The third ²S level of Ar¹⁵⁺, by projecting the repulsion

Ar¹⁵⁺ has three electrons around a clamped point nucleus of charge Z = 18. In the continuum, H = Σᵢ(pᵢ²/2 − 18/rᵢ) + Σᵢ<ⱼ 1/rᵢⱼ hartree. The sector ²S has spin 1/2, L = 0 and even parity, with multiplets at E₁ ≤ E₂ ≤ …. Enclose E₃.

Bounds and ranges are rounded outwards (lower ends down, upper ends up), with the blocks' levels rounded down. The shares kept and each step's gap come from the printed numbers.

Without repulsion the orbitals lie at −162/n², and ²S begins with 1s²2s at −364.5; 1s²3s at −342; 1s²4s at −334.125; 1s²5s at −330.48. So E₃ ≥ −334.125. As Z → ∞ the third level becomes 1s²4s. The hydrogenic Slater integrals of 1s²4s, in units of Z, are F⁰ = 5/8 for 1s²; F⁰ = 22513/390625, G⁰ = 22848/9765625 for 1s4s.

For a projector P on pair functions, Cauchy–Schwarz gives 1/r₁₂ ≥ P(P r₁₂ P)⁻¹P (Bazley). With a single function this replaces ⟨1/r₁₂⟩ by 1/⟨r₁₂⟩. At Z = 18 the three pairs of 1s²4s ²S are:
pair | number | ⟨1/r₁₂⟩ | ⟨r₁₂⟩ | share kept
1s² ¹S | 1 | F⁰ = 11.25 | 0.1215 | 73%
1s4s ³S | 3/2 | F⁰ − G⁰ = 0.9953 | 1.337 | 75%
1s4s ¹S | 1/2 | F⁰ + G⁰ = 1.080 | 1.336 | 69%
Summed over pairs, that keeps 9.73 of a repulsion of 13.3.

Let P cover all pairs from 1s–4s, so that an electron outside this set feels no repulsion. Lower all omitted orbitals of each l to the first of them, written for instance ≥5s (Fox). This comparison Hamiltonian splits into blocks. The inner block, with all three in the set, has 20 states, starting at −349.848, −330.524 and −323.932. The others have infinitely degenerate levels. Here are the lowest few, one for each symmetry of the core, which is named by its largest component:
1s² ¹S + ≥5s: −315.432 − 162/25 ≥ −321.912
1s + ≥2p, ≥2p: −162.000 − 162/4 − 162/4 ≥ −243.000
No such block undercuts −323.932, so E₃ ≥ −323.932.

Next we add hydrogenic shells or compact orbitals r^(l+j) exp(−36r), j = 0, 1, …, whose one-electron levels are also replaced by lower bounds. Compact (1,1) means one s and one p in all. At each step E₃ lies above the lesser of the two block columns, and below full CI in the same orbitals, all verified in interval arithmetic. Gaps are relative to 13.046, the best CI energy's rise above −334.125, and times leave out the integrals and the other moves.
step | added | states | inner block's third level | lowest other block | CI | gap | seconds | other moves tried, and their gaps
1 | 1s–4s | 20 | −323.932 | ¹S + ≥5s at −321.912 | −320.704 | 25% | 0.07 | –
2 | compact (1,1) | 45 | −322.116 | ¹S + ≥5s at −320.119 | −320.759 | 10% | 0.03 | 5s: 23%
3 | compact (2,2,1) | 104 | −321.727 | ¹S + ≥5s at −319.763 | −320.815 | 7.0% | 0.03 | 5s: 8.4%
4 | 5s | 151 | −321.642 | ¹S + ≥6s at −317.783 | −320.991 | 5.0% | 0.04 | compact (3,3,2,1): 5.6%; 2p: 7.0%
5 | compact (3,3,2,1) | 314 | −321.493 | ¹S + ≥6s at −317.673 | −321.012 | 3.7% | 0.1 | 6s: 4.6%; 2p: 5.0%
6 | compact (5,4,3,2) | 736 | −321.382 | ¹S + ≥6s at −317.616 | −321.037 | 2.6% | 0.1 | 6s: 3.3%; 2p: 3.7%
7 | compact (7,6,5,4,3) | 2464 | −321.284 | ¹S + ≥6s at −317.552 | −321.057 | 1.7% | 0.3 | 6s: 2.3%; 2p: 2.6%
8 | 6s | 2706 | −321.270 | ¹S + ≥7s at −316.359 | −321.071 | 1.5% | 0.3 | 2p: 1.7%
9 | 7s | 2974 | −321.264 | ¹S + ≥8s at −315.584 | −321.076 | 1.4% | 0.3 | 2p: 1.5%
10 | 8s | 3270 | −321.261 | ¹S + ≥9s at −315.052 | −321.079 | 1.4% | 0.4 | 2p: 1.4%
Thus −321.261 ≤ E₃ ≤ −321.079, from step 10.

These diagnostics are uncertified, and use unrounded values. The last CI state's repulsion of 12.8 comes mainly from the pair symmetries below. The fourth column is the share that the projection misses in each step's own CI state. The last is how far the third inner level, whichever state that then is, falls if this symmetry's repulsion is dropped.
symmetry | pairs | repulsion | missed at steps 1–10 | fall
¹S | 1.50 | 11.4 | 24%, 6.7%, 3.7%, 3.4%, 2.4%, 1.9%, 1.3%, 1.3%, 1.3%, 1.3% | 11.4
³S | 1.50 | 1.37 | 25%, 16%, 9.8%, 4.6%, 2.6%, 1.2%, 0.63%, 0.48%, 0.42%, 0.40% | 1.39
In all 0.15 is missed, 96% of it in ¹S pairs, against a last gap of 0.182. Traces aside, the CI state (in brackets, the inner block's) has 3.000 (3.000) s electrons, and in unscreened orbitals it includes 93.4% (93.7%) 1s²4s, 4.1% (3.6%) 1s²5s, 1.4% (1.3%) 1s²3s and 0.47% (0.39%) 1s²6s.

The ²S continuum starts at the lowest ¹S level of Ar¹⁶⁺, which a separate calculation puts in [−312.91, −312.90]. So E₃ is bound by 8.16 to 8.37 hartree (222.0 to 227.8 eV). Step 10's other eigenvalues put E₁ in [−346.667, −346.496] and E₂ in [−327.745, −327.569]. With the inner block's next level in place of its third, the lower bound on E₄ first clears −321.079 at step 2, with −320.119, and reaches −318.295 at step 10, which proves E₄ − E₃ ≥ 2.784.

Beyond first order, Δ = E₃ + (33/32)Z² − 0.73793Z lies in [−0.419, −0.236]. Projection and CI at other charges give:
Si¹¹⁺, Z = 14 (1s–8s + 25 compact): E₃ in [−192.172, −192.033], Δ in [−0.379, −0.239]
Fe²³⁺, Z = 26 (1s–7s + 25 compact): E₃ in [−678.441, −678.170], Δ in [−0.503, −0.231]